Heat-bath dynamics of the paths of a 4-state Markov chain

A doubly infinite sequence of the letters a, b, c, d is a stationary Markov chain, whose transition matrix is [[1,1,1,1], [2,1,0,1], [2,0,1,1], [0,2,1,1]]/4. At rate 1 each site is redrawn given all the others. Bound the generator's gap Δ in equilibrium.

All bounds are rounded outwards (lower ones down, upper ones up). The percentage width comes from the printed bounds, as does the percentage after “at least”, which is rounded down.

Minus the generator is H = Σhᵢ, with projectors hᵢ = 1 − (conditional average over site i). In each context, with a dot for that site, the odds of a:b:c:d are
1:2:2:0 in a·a
1:1:0:2 in a·b
1:0:1:1 in a·c
1:1:1:1 in a·d
1:1:0:0 in b·a
2:1:0:2 in b·b
2:0:0:1 in b·c
2:1:0:1 in b·d
1:0:1:0 in c·a
1:0:0:1 in c·b
2:0:1:1 in c·c c·d
0:2:1:0 in d·a
0:1:0:1 in d·b
0:0:1:1 in d·c
0:2:1:1 in d·d
The moves connect all fillings of 2 or more sites, so only constants are invariant.

Path coupling gives Δ ≥ κ if a one-site difference between two copies always heals faster, by κ, than it spreads. The same update rule extends to forbidden configurations, so the copies may pass through those. The difference heals at rate 1, and spreads at the total variation by which it shifts a neighbour's law. When the site beyond is a, b, c, d, that is:
difference | left | right | worst total
a/b | 11/20, 2/5, 1/2, 1/2 | 2/5, 3/20, 1/3, 1/4 | 19/20
a/c | 7/15, 1/2, 1/4, 2/3 | 2/5, 1/4, 1/6, 1/4 | 16/15
a/d | 3/10, 1/4, 1/4, 1/4 | 4/15, 1/4, 1/3, 1/4 | 19/30
b/c | 5/12, 4/15, 1/4, 1/2 | 1/2, 1/5, 1/4, 1/4 | 1
b/d | 1/4, 3/20, 1/4, 1/4 | 1/2, 2/5, 2/3, 1/2 | 11/12
c/d | 1/4, 1/4, 0, 1/2 | 2/3, 1/2, 1/2, 1/2 | 7/6
So κ = 1 − 7/6 = −1/6, which fails.

On 2 free sites (in parentheses) between fixed ones, the slowest blocks of H are
c(aa,ab,ac,ca,cc,db,dc)a: [[78,−24,−24,−30,0,0,0], [−12,66,−24,0,0,−30,0], [−12,−24,66,0,−15,0,−15], [−30,0,0,60,−30,0,0], [0,0,−30,−30,75,0,−15], [0,−30,0,0,0,50,−20], [0,0,−30,0,−15,−40,85]]/60, characteristic polynomial x(x − 1)²(x − 2)²(24x² − 48x + 17), eigenvalues 0, (12 − √42)/12, 1 (×2), (12 + √42)/12, 2 (×2)
d(ba,bd,ca,cc,cd,dc,dd)c: [[8,−4,−4,0,0,0,0], [−8,14,0,0,−3,0,−3], [−8,0,14,−3,−3,0,0], [0,0,−6,15,−3,−6,0], [0,−6,−6,−3,18,0,−3], [0,0,0,−6,0,12,−6], [0,−6,0,0,−3,−6,15]]/12, characteristic polynomial x(x − 2)²(12x² − 19x + 6)(12x² − 29x + 16), eigenvalues 0, (19 − √73)/24, (29 − √73)/24, (19 + √73)/24, (29 + √73)/24, …

A short certificate, checked exactly, is M = 0.47{h₁,h₂} + 0.53{h₂,h₃} + {h₁,h₃} + ΣᵢΣ_P aᵢ(P) Pᵢ ≥ 0, where h = ΣP, with one projector P for each context:
context | a₁, a₂, a₃ | 1 − Σa
a·a, b·a | 0, 0.5, 0.26 | 0.24
a·b | 0.2, 0.4, 0.16 | 0.24
a·c, c·d | 0.2, 0.3, 0.26 | 0.24
a·d | 0.25, 0.3, 0.21 | 0.24
b·b | 0.25, 0.25, 0.26 | 0.24
b·c | 0.2, 0, 0.56 | 0.24
b·d | 0.23, 0.26, 0.27 | 0.24
c·a | 0.05, 0.53, 0.18 | 0.24
c·b | 0.2, 0.1, 0.46 | 0.24
c·c | 0.2, 0.24, 0.32 | 0.24
d·a | 0.03, 0.55, 0.18 | 0.24
d·b | 0.19, 0.52, 0.05 | 0.24
d·c | 0.2, 0.6, −0.04 | 0.24
d·d | 0.25, 0.5, 0.01 | 0.24
The anticommutators have total weight 1 at each distance up to 2, as in H², and farther terms commute and have products ≥ 0. So the translates of M add up to at most H² − 0.24H, and Δ ≥ 0.24.

The transfer matrix on a, b, c, d is [[1,1,1,1], [2,1,0,1], [2,0,1,1], [0,2,1,1]]/4. From (4x + 1)x(4x − 1)(x − 1) = 0 its top eigenvalue is 1, with left vector (18, 16, 11, 15) and right (1, 1, 1, 1). So P(aa) = 3/40, P(ab) = 3/40, P(ac) = 3/40, P(ad) = 3/40, P(ba) = 2/15, P(bb) = 1/15, P(bd) = 1/15, P(ca) = 11/120, P(cc) = 11/240, P(cd) = 11/240, P(db) = 1/8, P(dc) = 1/16, P(dd) = 1/16.

Upper bounds. A test function Σₓe^(ikx)uₓ gives Δ ≤ f/S, its Dirichlet form over its variance, per site. Below, [w] is 1 where the string w occurs and 0 elsewhere. For u = [b] − [c] at k = 0, f sums probability × rate × |change|² over one direction of each move that contributes: a(b→a)a 3/80 × 1/5 × 1; a(b→a)b 3/160 × 1/4 × 1; a(b→a)d 3/160 × 1/4 × 1; a(c→a)a 3/80 × 1/5 × 1; a(c→a)c 3/160 × 1/3 × 1; a(c→a)d 3/160 × 1/4 × 1; a(c→b)a 3/80 × 2/5 × 4; a(c→b)d 3/160 × 1/4 × 4; a(d→b)b 3/80 × 1/4 × 1; a(d→b)d 3/160 × 1/4 × 1; a(d→c)c 3/160 × 1/3 × 1; a(d→c)d 3/160 × 1/4 × 1; b(b→a)a 1/30 × 1/2 × 1; b(b→a)b 1/60 × 2/5 × 1; b(b→a)d 1/60 × 1/2 × 1; b(d→b)b 1/30 × 1/5 × 1; b(d→b)d 1/60 × 1/4 × 1; c(c→a) 11/240 × 1/2 × 1; c(d→c)c 11/960 × 1/4 × 1; c(d→c)d 11/960 × 1/4 × 1; d(c→b)a 1/32 × 2/3 × 4; d(c→b)d 1/64 × 1/2 × 4; d(d→b)b 1/32 × 1/2 × 1; d(d→b)d 1/64 × 1/2 × 1; d(d→c)c 1/64 × 1/2 × 1; d(d→c)d 1/64 × 1/4 × 1. S is the Fourier sum of the covariances at all distances, and both come from unrounded values. The best few distinct bounds from each length of string, with k the best multiple of π/2 or π/3 for each u:
u | mean | covariance at distance 0, 1, … | k | S | f | Δ ≤
[a] − [b] | 1/30 | 509/900, −61/900, 247/7200 | π | 47/60 | 2939/7200 | 0.522
[a] − [c] | 7/60 | 1691/3600, −107/1800, 43/1800 | π | 259/400 | 0.367 | 0.567
[b] − [c] | 1/12 | 319/720, 19/180, 19/720 | 0 | 313/432 | 0.360 | 0.497
[b] − [d] | 1/60 | 1859/3600, −113/1800, 59/3600 | π | 2467/3600 | 0.3946 | 0.576
[ba] | 2/15 | 26/225, −4/225, −1/900 | π | 34/225 | 71/450 | 71/68
[ca] | 11/120 | 0.0833, −121/14400, 11/3600 | 0 | 0.0734 | 373/4800 | 1.06
Optimizing u on 2, 3, 4, 5 sites (9, 29, 93, 299 parameters, 0.4 s) gives Δ ≤ 0.3412, 0.33586, 0.33572, 0.33571 at k = π.

Lower bounds. Let εₘ be the least nonzero level of m consecutive terms with the worst fixed boundary. Terms more than 1 apart commute, so their products are ≥ 0, and ‖h‖ ≤ 1. Squaring the block and adding its translates, as Knabe did, then gives Δ ≥ (mεₘ − 1)/(m − 1). Gosset and Mozgunov's weights j(m + 1 − j) on the terms give (25/21)(ε₄ − 1/5) at m = 4. More flexibly, a semidefinite program makes Σᵢⱼhᵢhⱼ/(m − |i − j|) − γΣhᵢ/m + Y⊗1 − 1⊗Y ≥ 0 on the block, where Y acts on the excited states of m − 1 terms, within each class of strings that they connect. Over all translates Y cancels and only distant products are missing, so H² ≥ γH and Δ ≥ γ.
m | largest matrix | εₘ ≥ | that boundary | Knabe | Gosset–Mozgunov | unknowns in Y | γ | seconds
2 | 13 | 0.4356 | d…c | none | none | 37 | 0.134 | 0.09
3 | 42 | 0.3941 | d…c | 0.0911 | 0.130 | 527 | 0.3276 | 0.4
4 | 135 | 0.3772 | d…c | 0.1696 | 0.210 | 5923 | 0.33547 | 35

What mattered at m = 3. Each version of that inequality is limited by a worst block state (uncertified), whose products at distance 0, 1, … add up to about the best γ, in units of its energy. With Y = 0 it has 26, 51, 23% of its energy on successive terms, whereas Y forces equal shares.
version | % of its energy in the leading contexts | products by distance | γ
Y = 0 | b·a: 18, d·c: 13, b·d: 13, a·c: 12, the rest: 44 | 1.000, −0.911, 0.014 | 0.103
no products beyond distance 1 | d·a: 21, a·a: 12, c·c: 8, b·a: 7, the rest: 52 | 1.000, −0.799 | 0.201
full | b·a: 12, a·d: 10, a·a: 10, d·b: 9, the rest: 59 | 1.000, −0.683, 0.011 | 0.3276

So 0.33547 ≤ Δ ≤ 0.33571, a width of 0.071% of the upper bound. The level ε₄ exceeds Δ by at least 12%.